Anticommutation bounds for the Kitaev model in a field on a ring of 5 linked triangles

With Pauli matrices X, Y, Z on 15 sites, H is the sum of
2XᵢXⱼ on i–j = 1–3, 4–5, 6–7, 8–9, 10–12, 13–15
YᵢYⱼ on i–j = 1–15, 2–3, 4–6, 7–8, 9–10, 11–12, 13–14
ZᵢZⱼ on i–j = 1–2, 3–4, 5–6, 7–9, 10–11, 12–13, 14–15
−2Zᵢ on every site
Bound its lowest eigenvalue E₀.

Bounds, including those on the stars' eigenvalues, are rounded outwards (lower ones down, upper ones up). Percentages come from the printed bounds.

The 35 terms alone give E₀ ≥ −21×2 − 14×1 = −56. If strings P anticommute in pairs, (Σ cP)² = Σ c². Split H into such groups, and add up their minima:
  2X₁X₃ + Y₂Y₃ − 2Z₃ ≥ −3
  2X₄X₅ + Y₄Y₆ − 2Z₄ ≥ −3
  2X₆X₇ + Y₇Y₈ − 2Z₇ ≥ −3
  2X₈X₉ + Y₉Y₁₀ − 2Z₉ ≥ −3
  2X₁₀X₁₂ + Y₁₁Y₁₂ − 2Z₁₂ ≥ −3
  2X₁₃X₁₅ + Y₁₃Y₁₄ − 2Z₁₃ ≥ −3
  Y₁Y₁₅ − 2Z₁₅ ≥ −√5
  the 15 terms left, one by one, ≥ −23
So E₀ ≥ −6×3 − √5 − 7×1 − 8×2 ≥ −43.237.

Halving some terms between two groups does better:
  X₁X₃ + 0.5Y₁Y₁₅ − 2Z₁ ≥ −√5.25
  X₁X₃ + 0.5Y₂Y₃ − 2Z₃ ≥ −√5.25
  X₄X₅ + 0.5Y₄Y₆ − 2Z₄ ≥ −√5.25
  X₄X₅ − 2Z₅ ≥ −√5
  X₆X₇ + 0.5Y₄Y₆ − 2Z₆ ≥ −√5.25
  X₆X₇ + 0.5Y₇Y₈ − 2Z₇ ≥ −√5.25
  X₈X₉ + 0.5Y₇Y₈ − 2Z₈ ≥ −√5.25
  X₈X₉ + 0.5Y₉Y₁₀ − 2Z₉ ≥ −√5.25
  X₁₀X₁₂ + 0.5Y₉Y₁₀ − 2Z₁₀ ≥ −√5.25
  X₁₀X₁₂ + 0.5Y₁₁Y₁₂ − 2Z₁₂ ≥ −√5.25
  X₁₃X₁₅ + 0.5Y₁Y₁₅ − 2Z₁₅ ≥ −√5.25
  X₁₃X₁₅ + 0.5Y₁₃Y₁₄ − 2Z₁₃ ≥ −√5.25
  0.5Y₂Y₃ − 2Z₂ ≥ −√4.25
  0.5Y₁₁Y₁₂ − 2Z₁₁ ≥ −√4.25
  0.5Y₁₃Y₁₄ − 2Z₁₄ ≥ −√4.25
  the 7 terms left, one by one, ≥ −7
So E₀ ≥ −11×√5.25 − √5 − 3×√4.25 − 7×1 ≥ −40.625.

Or split H into stars, each with the field on a site and half of each of its bonds. Their lowest eigenvalues are at least −2.739 for {1,3,4,6,7,9,10,12,13,15}, −2.55 for {2,11,14}, −2.693 for {5} and −2.292 for {8}, so E₀ ≥ −40.025.

From above, take a stabilizer state with Z₁ = Z₂ = Z₃ = Z₄ = Z₅ = Z₈ = Z₉ = Z₁₀ = Z₁₁ = Z₁₂ = Z₁₃ = Z₁₄ = Z₁₅ = +1 and X₆X₇ = −1. Then Z₁Z₂ = Z₁·Z₂ = +1 (frustrated), Z₃Z₄ = Z₃·Z₄ = +1 (frustrated), Z₁₀Z₁₁ = Z₁₀·Z₁₁ = +1 (frustrated), Z₁₂Z₁₃ = Z₁₂·Z₁₃ = +1 (frustrated) and Z₁₄Z₁₅ = Z₁₄·Z₁₅ = +1 (frustrated). The other 16 terms average 0, as each anticommutes with one of these (X₁X₃ with Z₁, X₄X₅ with Z₄, X₈X₉ with Z₈, X₁₀X₁₂ with Z₁₀, X₁₃X₁₅ with Z₁₃, Y₁Y₁₅ with Z₁, Y₂Y₃ with Z₂, Y₄Y₆ with Z₄, …). So E₀ ≤ −14×2 + 5×1 = −23.

A Lanczos vector on 32,768 states certifies E₀ ≤ −28.54909. Relative to that upper bound, the groups are 42% off, the stars 40% and the stabilizer state 19%. A moment bound minimizes ⟨H⟩ requiring only ⟨O†O⟩ ≥ 0, for O in the span of 1 and:
  the 45 single Paulis (222 moments after symmetry): E₀ ≥ −32.600, 14% off
  the 35 terms, knowing only which anticommute (Lovász): E₀ ≥ −39.904, 40% off
  the terms, with their true products (548 moments, 0.1 s): E₀ ≥ −28.881, 1.2% off
  + all strings on a site or bond (3483 moments, 11 s): E₀ ≥ −28.5540, 0.017% off
  + products of touching terms (4773 moments, 26 s): E₀ ≥ −28.5512, 0.0074% off

Uncertified means of each type of term:
term | Lovász | last relaxation | a ground state
XX | −0.356 | −0.590 | −0.590
YY | −0.186 | −0.283 | −0.282
ZZ | −0.918 | 0.592 | 0.594
Z | 0.930 | 0.788 | 0.788